Bounds on ground-state correlations in the infinite-U Hubbard model on the chain with third-neighbour bonds at n = 5/6

Spin-½ electrons move on an infinite one-dimensional lattice, and the operators c are projected so that no site is doubly occupied. The bonds are of two types:
  α (first neighbours): j–(j+1), with t = 1
  β (third neighbours): j–(j+3), with t = 0.5
Each site has four bonds.

  H = −Σ_bonds t T_ij,

with T_ij = Σ_σ (c†_iσ c_jσ + h.c.) and n_i = n_i↑ + n_i↓. There are n = 5/6 electrons per site, and e is the ground-state energy per site. What can be proved about ⟨S_0·S_3⟩ and ⟨T_03⟩, with S_i the spin at i, and about other local means, in any ground state averaged over the translations and point symmetries of H?

Bounds and proved ranges are rounded outwards (lower ends down, upper ends up), and a tiny safety margin can shift even round values. Percentages and ratios come from the printed numbers.

Averaging also over spin rotations changes none of the means bounded here. The state's expectation values (moments) have the given density, and obey four more kinds of constraint. Minimizing and maximizing a mean over all symmetric moments that do so is a semidefinite program, whose dual certifies the range.

Positivity: ⟨O†O⟩ ≥ 0 for every O on one bond, and for all linear combinations of the following. Operators are taken from windows: those of radius 0 to 3, counted in bonds, around the sites 0 1 2 3 4 5 hold 6, 12, 18 and 24 sites. The largest supplies c_i. That of radius 0 supplies S_i; n_i; c†_i c_j; c_i c_j; ñ_i c_j; S_i c_j; S_i S_j; S_i c_l; ñ_i c_l. Here a pair i, j is a bond; l is two bonds from i; ñ_i = n_i − 2/3. Adjoints and all spin components are included. Positivity is also imposed for all O on the sites 0 1 2 3 4. These involve 594 moments and give e ≥ −0.4497.

Energy: a ground state lies below every trial state. Uncorrelated sites, filled at random, have energy 0. A Fermi sea with one fixed spin direction on each site (a net spin of 0.42 per site) gives e ≤ −0.4244. Matrix-product states of bond dimension 16 and 40 give e ≤ −0.4243 and −0.4244, the last with Sᶻ = 5/12 per cell. So the moments' energy is held below −0.4244.

Stationarity: ⟨[H, O]⟩ = 0 for every number-conserving O. A search among O of low degree gave two independent equations with no new moments.

Stability: the state is a ground state of H − μN for some chemical potential μ, so ⟨O†[H − μN, O]⟩ ≥ 0. This is imposed for linear combinations of one-site operators from the window of radius 0. Since μ is unknown, they have to conserve N. For Hermitian O it is the sum rule ⟨[O, [H, O]]⟩ ≥ 0:
  O = n_0 gives 2⟨T_01⟩ + ⟨T_03⟩ ≥ 0.

The table has the proved ranges as constraints are added, and then as some are weakened again.
constraints | ⟨S_0·S_3⟩ | ⟨T_03⟩ | seconds
single bonds and energy | −0.557 to 0.186 | 0.182 to 0.334 | <0.1
positivity and energy | −0.276 to 0.175 | 0.184 to 0.322 | 5
+ stationarity | −0.276 to 0.175 | 0.184 to 0.322 | 4
+ stability | −0.276 to 0.175 | 0.184 to 0.322 | 4
no energy ceiling | −0.626 to 0.209 | −0.109 to 0.334 | 3
no energy ceiling and no stability | −0.626 to 0.209 | −0.334 to 0.334 | 2
For ⟨S_0·S_3⟩, stationarity leaves the range as it is. With no ceiling it is 1.9 times as wide. For ⟨T_03⟩, stationarity leaves the range as it is. With no ceiling it is 3.2 times as wide, and there stability cuts 34% of the range.

With all constraints, the proved ranges are these, beside uncertified values.
mean | bonds apart | proved range | best trial state
⟨T_03⟩ | 1 | 0.184 to 0.322 | 0.212
⟨T_01⟩ | 1 | 0.263 to 0.333 | 0.318
⟨T_02⟩ | 2 | −0.302 to −0.061 | −0.276
⟨T_04⟩ | 2 | −0.278 to 0.151 | −0.138
⟨T_05⟩ | 3 | −0.287 to 0.216 | 0.064
⟨S_0·S_3⟩ | 1 | −0.276 to 0.175 | 0.171
⟨S_0·S_1⟩ | 1 | −0.117 to 0.169 | 0.167
⟨S_0·S_4⟩ | 2 | −0.386 to 0.178 | 0.172
⟨S_0·S_2⟩ | 2 | −0.138 to 0.172 | 0.169
⟨S_0·S_5⟩ | 3 | −0.558 to 0.250 | 0.173
⟨n_0 n_3⟩ | 1 | 0.666 to 0.701 | 0.683
⟨n_0 n_1⟩ | 1 | 0.666 to 0.688 | 0.669
⟨n_0 n_2⟩ | 2 | 0.666 to 0.697 | 0.675
⟨n_0 n_4⟩ | 2 | 0.666 to 0.717 | 0.690
⟨n_0 n_5⟩ | 3 | 0.627 to 0.753 | 0.693

The sign of the spin correlation is left open for ⟨S_0·S_3⟩, ⟨S_0·S_1⟩, ⟨S_0·S_4⟩, ⟨S_0·S_2⟩ and ⟨S_0·S_5⟩. The energy itself is known to 6.0% of the 0.4244 gained over the uncorrelated sites: −0.4497 ≤ e ≤ −0.4244.